Temple and Lehmann bounds for the Morse potential in the d wave

In the continuum in three dimensions, H = −∇² + V(r) (ħ = 1, mass ½), with V(r) = 20(12e^(−2r) − 2e^(−r)). Bound the lowest level E with ℓ = 2, using N-term polynomials in r times r³ e^(−0.6r) or in r² times r³ e^(−0.09r²) as reduced radial functions. Errors are relative to the binding energy.

Bounds are rounded outwards (lower ones down, upper ones up). Errors and the gap come from the printed numbers.

Temple's bound, E ≥ ⟨H⟩ − σ²/(ρ − ⟨H⟩) with σ² = ⟨H²⟩ − ⟨H⟩², follows from (H − E)(H − ρ) ≥ 0. It needs a ρ above ⟨H⟩ and no higher than the rest of this sector's spectrum. Bargmann's limit on the number of levels, ∫ r max(−V, 0) dr/5 ≈ 2.195, doesn't exclude a second one, but a validated node count does, so ρ = 0. For reference, node counting gives −0.05102 < E < −0.05101. The tables give the N-term Ritz upper bound, that state's variance and Temple bound, and Lehmann's lower bound. Brackets give errors from the middle of the node count's interval.

For u = r³ e^(−0.6r), Hu/u = 3.6/r − 0.36 − 40e^(−r) + 240e^(−2r). ⟨1/r⟩ = 1/5 = 0.2, ⟨e^(−r)⟩ = 279936/19487171 ≈ 0.014365143 and ⟨e^(−2r)⟩ = 2187/2097152 ≈ 0.0010428429, so ⟨H⟩ ≈ 0.0356766. The square is 12.96/r² − 2.592/r + 0.1296 − 288e^(−r)/r + 28.8e^(−r) + 1728e^(−2r)/r + 1427.2e^(−2r) − 19200e^(−3r) + 57600e^(−4r), so ⟨H²⟩ ≈ 0.622080 − 0.518400 + 0.129600 − 1.516959 + 0.413716 + 0.961084 + 1.488345 − 2.984179 + 2.007557 ≈ 0.60284 and σ² ≈ 0.6016. As ⟨H⟩ isn't below ρ, there is no lower bound yet.
With u normalized and ru added, the matrices of 1, H and H² are S ≈ [[1, 5.83333], [5.83333, 38.8889]], H ≈ [[0.0356766, 0.219202], [0.219202, 2.7204]] and G ≈ [[0.602844, 0.623085], [0.623085, 1.65448]]. From the unrounded entries, Ritz's equation is λ² − 0.318954λ + 0.0100811 ≈ 0.
N | Ritz | its σ² | its Temple bound | Lehmann
1 | 0.0357 (170%) | 0.602 | none | none
2 | 0.0356 (170%) | 0.656 | none | none
3 | 0.0319 (163%) | 0.525 | none | none
4 | −0.000859 (98%) | 0.1706 | −199 (390000%) | −189 (370000%)
6 | −0.0368 (28%) | 0.181 | −4.96 (9620%) | −3.37 (6510%)
8 | −0.04036 (21%) | 0.312 | −7.78 (15200%) | −2.40 (4600%)
At N = 8 (40 ms), the Ritz state's innermost 1% of probability carries 95% of σ², and its outermost 1% carries under 1%.

For u = r³ e^(−0.09r²), Hu/u = 1.26 − 0.0324r² − 40e^(−r) + 240e^(−2r). ⟨r²⟩ = 175/9 ≈ 19.444444, ⟨e^(−r)⟩ ≈ 0.025738181 and ⟨e^(−2r)⟩ ≈ 0.0016812767, so ⟨H⟩ ≈ 0.00397918. The square is 1.5876 − 0.081648r² + 0.00104976r⁴ − 100.8e^(−r) + 2.592r²e^(−r) + 2204.8e^(−2r) − 15.552r²e^(−2r) − 19200e^(−3r) + 57600e^(−4r), so ⟨H²⟩ ≈ 1.5876 − 1.5876 + 0.5103 − 2.5944 + 0.7165 + 3.7069 − 0.1635 − 3.9394 + 2.2009 ≈ 0.4373 and σ² ≈ 0.4373. As ⟨H⟩ isn't below ρ, there is no lower bound yet.
Adding r²u gives S ≈ [[1, 19.4444], [19.4444, 486.111]], H ≈ [[0.00397918, 0.215799], [0.215799, 69.0874]] and G ≈ [[0.437272, 1.6072], [1.6072, 72.4852]]. From the unrounded entries, Ritz's equation is λ² − 0.579771λ + 0.00211380 ≈ 0.
N | Ritz | its σ² | its Temple bound | Lehmann
1 | 0.0040 (108%) | 0.437 | none | none
2 | 0.0037 (107%) | 0.469 | none | none
3 | −0.00546 (89%) | 0.583 | −107 (210000%) | −104 (204000%)
4 | −0.0171 (66%) | 0.381 | −22.3 (43600%) | −18.4 (36000%)
6 | −0.03172 (38%) | 0.200 | −6.34 (12300%) | −3.74 (7230%)
8 | −0.0426 (16%) | 0.0824 | −1.98 (3780%) | −1.14 (2130%)
At N = 8 (1.3 s), the Ritz state's innermost 1% of probability carries 60% of σ², and its outermost 1% carries 1%.

With ρ = 0, the tables give at best −1.14 ≤ E ≤ −0.0426, a gap of 2150%.